Bound states of a network with eight attractive vertices and two leads

The wires are AB, BI, CE, FG, GH, IJ of length 1; AC, AD, CG, DJ, EF, GI, HJ of length 2. Half-infinite leads start at B and D. A continuous ψ has the energy ∫ψ′² + Σαψ(vertex)², with α = −2 at A, D, E, F, G, H, I and J; α = 0 at B and C. Count the levels λ = −κ² below the continuum, and bound them.

Bounds on λ and κ are rounded outwards (lower ones down, upper ones up), and for the supersolution κ coth κℓ is rounded down and κ/sinh κℓ up. Percentages and factors come from the printed bounds, and are rounded up.

For given vertex values, named after the vertices, the least energy is approached with ψ linear on the wires and nearly constant on the leads:

2B² + 2C² − D² − E²/2 − F²/2 + G² − H²/2 + I²/2 − 2AB − AC − AD − 2BI − 2CE − CG − DJ − EF − 2FG − 2GH − GI − HJ − 2IJ
= 2(B − A/2 − I/2)² − (D + A/2 + J/2)² − (1/2)(E + 2C + F)² − (1/2)(H + 2G + J)² − (1/4)(A + 2C + 2I − J)² + (I + C − G/2 − 3J/2)² + 4(C + F/4 + J/4)² − (1/4)(F + 4G + J)² + (27/4)(G + 5J/27)² − (40/27)J².

With six negative squares, there are exactly six negative levels.

Cutting every wire at its midpoint lowers all levels, and forcing ψ = 0 at a vertex's neighbours raises the lowest. Either way, each attractive vertex is left at the centre of a star, whose κ solves one equation.

vertex | cut star | pinned star
A, J | κ[tanh(κ/2) + 2 tanh(κ)] = 2, κ ≤ 1.005 | unbound: Σ1/ℓ = 2 ≥ 2
D | κ[1 + 2 tanh(κ)] = 2, κ ≤ 0.843 | κ[1 + 2 coth(2κ)] = 2, κ ≥ 0.583
E, F, H | κ[tanh(κ/2) + tanh(κ)] = 2, κ ≤ 1.362 | κ[coth(κ) + coth(2κ)] = 2, κ ≥ 0.742
G | κ[2 tanh(κ/2) + 2 tanh(κ)] = 2, κ ≤ 0.888 | unbound: Σ1/ℓ = 3 ≥ 2
I | κ[2 tanh(κ/2) + tanh(κ)] = 2, κ ≤ 1.107 | unbound: Σ1/ℓ = 5/2 ≥ 2

So −1.86 ≤ λ₁ ≤ −0.550.

For given vertex values, the least energy plus κ²∫ψ² is a quadratic form. Its matrix Q has the diagonal α + κ×(leads) + Σκ coth κℓ and the off-diagonals −κ/sinh κℓ. At κ = 1.15, (κ coth κℓ, κ/sinh κℓ) is (1.406, 0.810) for ℓ = 1; (1.173, 0.233) for ℓ = 2. Rounded down and applied to (2, 2, 5, 2, 16, 22, 11, 18, 5, 5), Q gives

A: 1.752×2 − 0.810×2 − 0.233×(5 + 2) = 0.253
B: 3.962×2 − 0.810×(2 + 5) = 2.254
C: 3.752×5 − 0.233×(2 + 11) − 0.810×16 = 2.771
D: 1.496×2 − 0.233×(2 + 5) = 1.361
E: 0.579×16 − 0.810×5 − 0.233×22 = 0.088
F: 0.579×22 − 0.233×16 − 0.810×11 = 0.1
G: 3.158×11 − 0.233×(5 + 5) − 0.810×(22 + 18) = 0.008
H: 0.579×18 − 0.810×11 − 0.233×5 = 0.347
I: 1.985×5 − 0.810×(2 + 5) − 0.233×11 = 1.692
J: 1.752×5 − 0.233×(2 + 18) − 0.810×5 = 0.05

Such a positive vector with no negative row (a supersolution) makes Q positive semidefinite, so λ₁ ≥ −1.3225. In general Q has one negative pivot for each level below −κ². Take the pivots from A to J.

At κ = 1.139 they are 1.73, 3.55, 3.69, 1.43, 0.383, 0.417, 1.39, 0.088, 1.50, 0.082, and at 1.138 the negative one is J's −0.074, so −1.2974 ≤ λ₁ ≤ −1.2950.
At κ = 0.973 they are 1.32, 3.01, 3.25, 0.926, 0.084, −0.647, 4.44, 0.145, 1.34, 0.024, and at 0.972 the negative ones are F's −0.67 and J's −0.00059, so −0.9468 ≤ λ₂ ≤ −0.9447.
At κ = 0.814 they are 0.970, 2.41, 2.82, 0.411, −0.201, 0.641, 1.39, −0.487, 0.937, 0.0039, and at 0.813 the negative ones are E's −0.20, H's −0.49 and J's −0.012, so −0.6626 ≤ λ₃ ≤ −0.6609.
At κ = 0.589 they are 0.538, 1.16, 1.81, −1.00, −0.524, 0.132, −3.61, 0.072, 0.512, 0.044, and at 0.588 the negative ones are D's −1.0, E's −0.53, G's −3.7 and J's −0.014, so −0.3470 ≤ λ₄ ≤ −0.3457.
At κ = 0.506 they are 0.404, 0.400, −0.570, 12.4, −0.666, 0.014, −50.7, −0.238, 0.346, 0.0052, and at 0.505 the negative ones are C's −0.67, E's −0.67, G's −56, H's −0.24 and J's −0.0048, so −0.2561 ≤ λ₅ ≤ −0.2550.
At κ = 0.371 they are 0.223, −1.83, 3.48, 0.353, −0.995, −0.156, 5.76, −0.532, −0.363, 0.0053, and at 0.37 the negative ones are B's −1.9, E's −1.0, F's −0.16, H's −0.53, I's −0.37 and J's −0.0073, so −0.13765 ≤ λ₆ ≤ −0.13690.

Against those upper bounds, κ² of the deepest cut stars overstates the binding energies by at most 44%, 97%, a factor of 2.9, a factor of 3.6, a factor of 4.0 and a factor of 7.4, and the supersolution, with κ set just above the numerical ground state's, overstates the first by at most 2.2%.

With R the inverse of the zero-energy form's matrix, changing one α by −1/Rᵥᵥ makes that form singular, and a level passes through zero.

vertex | α | Rᵥᵥ | the count becomes
A | −2 | −83/40 | 5 for α ≥ −126/83 ≈ −1.52
B | 0 | −7/40 | 5 for α ≥ 40/7 ≈ 5.71
C | 0 | 1/8 | 7 for α < −8
D | −2 | −43/40 | 5 for α ≥ −46/43 ≈ −1.07
E | −2 | −67/40 | 5 for α ≥ −94/67 ≈ −1.40
F | −2 | −67/40 | 5 for α ≥ −94/67 ≈ −1.40
G | −2 | 1/8 | 7 for α < −10
H | −2 | −67/40 | 5 for α ≥ −94/67 ≈ −1.40
I | −2 | −27/40 | 5 for α ≥ −14/27 ≈ −0.519
J | −2 | −27/40 | 5 for α ≥ −14/27 ≈ −0.519